Handy–Bessis bounds for the potential −0.5/r + 2r⁴ (two dimensions, ℓ = 3)

A particle in two dimensions has H = ½p² + V(r), with V = −0.5/r + 2r⁴ and ħ = m = 1. Its angular momentum is ℓ = 3. Bound the lowest level of this sector, E₀.

Bounds, including derived ones, are rounded outwards (lower ones down, upper ones up). Widths and widening factors come from the printed numbers.

The reduced radial function u obeys −0.5u″ + Uu = Eu, with U = 4.375r⁻² − 0.5r⁻¹ + 2r⁴, and vanishes at the origin like r^(7/2). The lowest state has no node, so μₜ = ∫rᵗ Gu dr, with G = r^(7/2), are the moments of a positive measure. For a test function Gh, (H − E)Gh = GR with
  R = −0.5h″ − 3.5r⁻¹h′ + (2r⁴ − 0.5r⁻¹ − E)h.
At E = E₀, ∫GRu dr = 0. Taking h = rᵗ gives
  2μₜ₊₄ − Eμₜ − 0.5μₜ₋₁ − 0.5t(t + 6)μₜ₋₂ = 0
With μ₀ = 1, in terms of E, μ₁, μ₋₁, μ₂ and μ₃,
  μ₄ = 0.5E + 0.25μ₋₁
  μ₅ = 0.25 + 0.5Eμ₁ + 1.75μ₋₁
  μ₆ = 4 + 0.25μ₁ + 0.5Eμ₂
  μ₇ = 6.75μ₁ + 0.25μ₂ + 0.5Eμ₃

Their Hankel matrix must be positive, also when weighted by r⁻¹. For instance,
  μ₂μ₄ − μ₃² = 0.5Eμ₂ + 0.25μ₂μ₋₁ − μ₃² ≥ 0
  μ₃μ₅ − μ₄² = (−4E² + 4μ₃ − 4Eμ₋₁ + 8Eμ₁μ₃ + 28μ₃μ₋₁ − μ₋₁²)/16 ≥ 0
Where that fails, some h has R > 0, which the integral above forbids at E₀. At E = 7.4,
  h = r² − 3.4r + 3.02
  h′ = 2r − 3.4
  h″ = 2
  R = 2r⁶ − 6.8r⁵ + 6.04r⁴ − 7.4r² + 24.66r − 28.648 + 10.39r⁻¹
R is positive for r > 0, with minimum 0.080 at r ≈ 0.844. As h > 0 too, the local energy E + R/h exceeds E, and E₀ > 7.4 (Barta).
At E = 9.86,
  h = r⁶ − 10.6r⁵ + 45.1r⁴ − 96.3r³ + 103.3r² − 44.7r + 0.21
  h′ = 6r⁵ − 53r⁴ + 180.4r³ − 288.9r² + 206.6r − 44.7
  h″ = 30r⁴ − 212r³ + 541.2r² − 577.8r + 206.6
  R = 2r¹⁰ − 21.2r⁹ + 90.2r⁸ − 192.6r⁷ + 196.74r⁶ + 14.616r⁵ − 474.966r⁴ + 1218.468r³ − 1872.388r² + 1689.142r − 806.1206 + 156.345r⁻¹
R is positive for r > 0, with minimum 0.016 at r ≈ 1.34. Here h changes sign at r ≈ 0.00475 and 1.91. Kept only where h < 0, so that hR < 0, the test function is a trial state of energy below E, so E₀ < 9.86.
The table has the best bounds found as more moments are used, each with an exactly checked h. Diagonalization guides the search for E. The interval's width is relative to the first excitation energy in this sector, E₁ − E₀ ≈ 8.07.

moments up to | matrix size | E₀ | width | seconds
r⁴ | 3 | none | — | 0.02
r⁶ | 4 | ≥ 7.6 | — | 0.02
r⁸ | 5 | [9.0, 13.3] | 0.53 | 0.04
r¹⁰ | 6 | [9.39, 9.82] | 0.053 | 0.05
r¹² | 7 | [9.673, 9.78] | 0.013 | 0.07
r¹⁴ | 8 | [9.674, 9.6935] | 0.0024 | 0.06
r¹⁶ | 9 | [9.6896, 9.6934] | 4.7×10⁻⁴ | 0.07
r²⁰ | 11 | [9.690293, 9.69043] | 1.7×10⁻⁵ | 0.1
r²⁴ | 13 | [9.6903273, 9.6903317] | 5.5×10⁻⁷ | 0.2
r²⁸ | 15 | [9.69032903, 9.69032916] | 1.6×10⁻⁸ | 0.2

With moments up to r¹⁰: leaving out the matrix weighted by r⁻¹ widens the interval to [5.2, 19.6], by a factor of 33. Any positive factor may multiply both the measure and the test function, which changes the recursion. With moments up to r¹⁰, and factors scaled to the diagonalized state's size:

factor | E₀ | width
exp(−1.6r) | [9.62, 10.00] | 0.047
exp(−4r) | [9.52, 9.82] | 0.037
exp(−10r) | [9.45, 11.5] | 0.25
exp(−0.7r²) | [9.671, 9.76] | 0.011
exp(−2r²) | [9.683, 9.704] | 0.0026
exp(−4r²) | [−17.6, 10.6] | 3.5

With the factor exp(−2r²),
  R = −0.5h″ + (4r − 3.5r⁻¹)h′ + (2r⁴ − 8r² + 16 − 0.5r⁻¹ − E)h
  2μₜ₊₄ − 8μₜ₊₂ + [4(t + 4) − E]μₜ − 0.5μₜ₋₁ − 0.5t(t + 6)μₜ₋₂ = 0
At E = 9.5,
  h = r⁴ − 10r³ + 40r² − 20r + 28.6
  h′ = 4r³ − 30r² + 80r − 20
  h″ = 12r² − 60r + 80
  R = 2r⁸ − 20r⁷ + 72r⁶ + 40r⁵ − 240.3r⁴ − 25.5r³ + 336.2r² − 95r − 124.1 + 55.7r⁻¹
R is positive for r > 0, with minimum 0.35 at r ≈ 1.11. Also h > 0, so E₀ > 9.5.
At E = 9.715,
  h = r⁴ − 3r³ + 2.65r² − 1.8r − 0.743
  h′ = 4r³ − 9r² + 5.3r − 1.8
  h″ = 12r² − 18r + 5.3
  R = 2r⁸ − 6r⁷ − 2.7r⁶ + 20.4r⁵ − 0.401r⁴ − 40.955r³ + 25.29925r² + 20.662r − 24.969755 + 6.6715r⁻¹
R is positive for r > 0, with minimum 0.0031 at r ≈ 1.08. Here h changes sign at r ≈ 2.24, so E₀ < 9.715.

moments up to | E₀ with this factor | width | seconds
r⁴ | none | — | 0.01
r⁶ | [9.44, 10.9] | 0.18 | 0.02
r⁸ | [9.55, 9.708] | 0.020 | 0.03
r¹⁰ | [9.683, 9.704] | 0.0026 | 0.03
r¹² | [9.6896, 9.6920] | 3.0×10⁻⁴ | 0.04
r¹⁴ | [9.69008, 9.690357] | 3.4×10⁻⁵ | 0.06
r¹⁶ | [9.690324, 9.690356] | 4.0×10⁻⁶ | 0.07
r²⁰ | [9.69032879, 9.69032921] | 5.2×10⁻⁸ | 0.1

Together, these bounds put E₀ in [9.69032903, 9.69032916].

Perturbation theory about the Coulomb potential −14/r, whose lowest state is r^(7/2) exp(−4r), multiplies that state by 1 + h₁ + h₂ + …, with
  h₁ = (414720r − 51975r² − 30800r³ − 18480r⁴ − 10752r⁵)/107520
Its partial sums, of the terms as rounded, compare with the best bounds on E₀ as follows.

order | energy term | sum | (sum − nearer bound)/(E₁ − E₀)
0 and 1 | 10121/896 ≈ 11.30 | 11.30 | 0.20
2 | ≈ −7.24 | 4.06 | −0.70
3 | ≈ 102.59 | 106.65 | 12

Let E* be the lowest level for ℓ = 4. With test functions r^(9/2) exp(−2r²) h,
  R = −0.5h″ + (4r − 4.5r⁻¹)h′ + (2r⁴ − 8r² + 20 − 0.5r⁻¹ − E)h
  2μₜ₊₄ − 8μₜ₊₂ + [4(t + 5) − E]μₜ − 0.5μₜ₋₁ − 0.5t(t + 8)μₜ₋₂ = 0
  μ₄ = −10 + 0.5E + 0.25μ₋₁ + 4μ₂
  μ₅ = 0.25 − 12μ₁ + 0.5Eμ₁ + 2.25μ₋₁ + 4μ₃
  μ₆ = −35 + 2E + 0.25μ₁ + μ₋₁ + 2μ₂ + 0.5Eμ₂
At E = 12.9,
  h = r⁴ − 8r³ + 19r² − 12r + 8.8
  h′ = 4r³ − 24r² + 38r − 12
  h″ = 12r² − 48r + 38
  R = 2r⁸ − 16r⁷ + 30r⁶ + 40r⁵ − 111.3r⁴ − 57.3r³ + 196.5r² − 10.7r − 121.52 + 49.6r⁻¹
R is positive for r > 0, with minimum 0.26 at r ≈ 1.28. Also h > 0, so E* > 12.9.
At E = 13.13,
  h = r⁴ − 2.6r³ + 1.7r² − 1.25r − 1.33
  h′ = 4r³ − 7.8r² + 3.4r − 1.25
  h″ = 12r² − 15.6r + 3.4
  R = 2r⁸ − 5.2r⁷ − 4.6r⁶ + 18.3r⁵ + 6.61r⁴ − 39.562r³ + 13.219r² + 28.4625r − 25.5121 + 6.29r⁻¹
R is positive for r > 0, with minimum 0.0040 at r ≈ 1.05. Here h changes sign at r ≈ 2.21, so E* < 13.13.
Moments up to r²⁰ put E* in [13.09962487, 13.09962526], and E* − E₀ in [3.40929571, 3.40929623].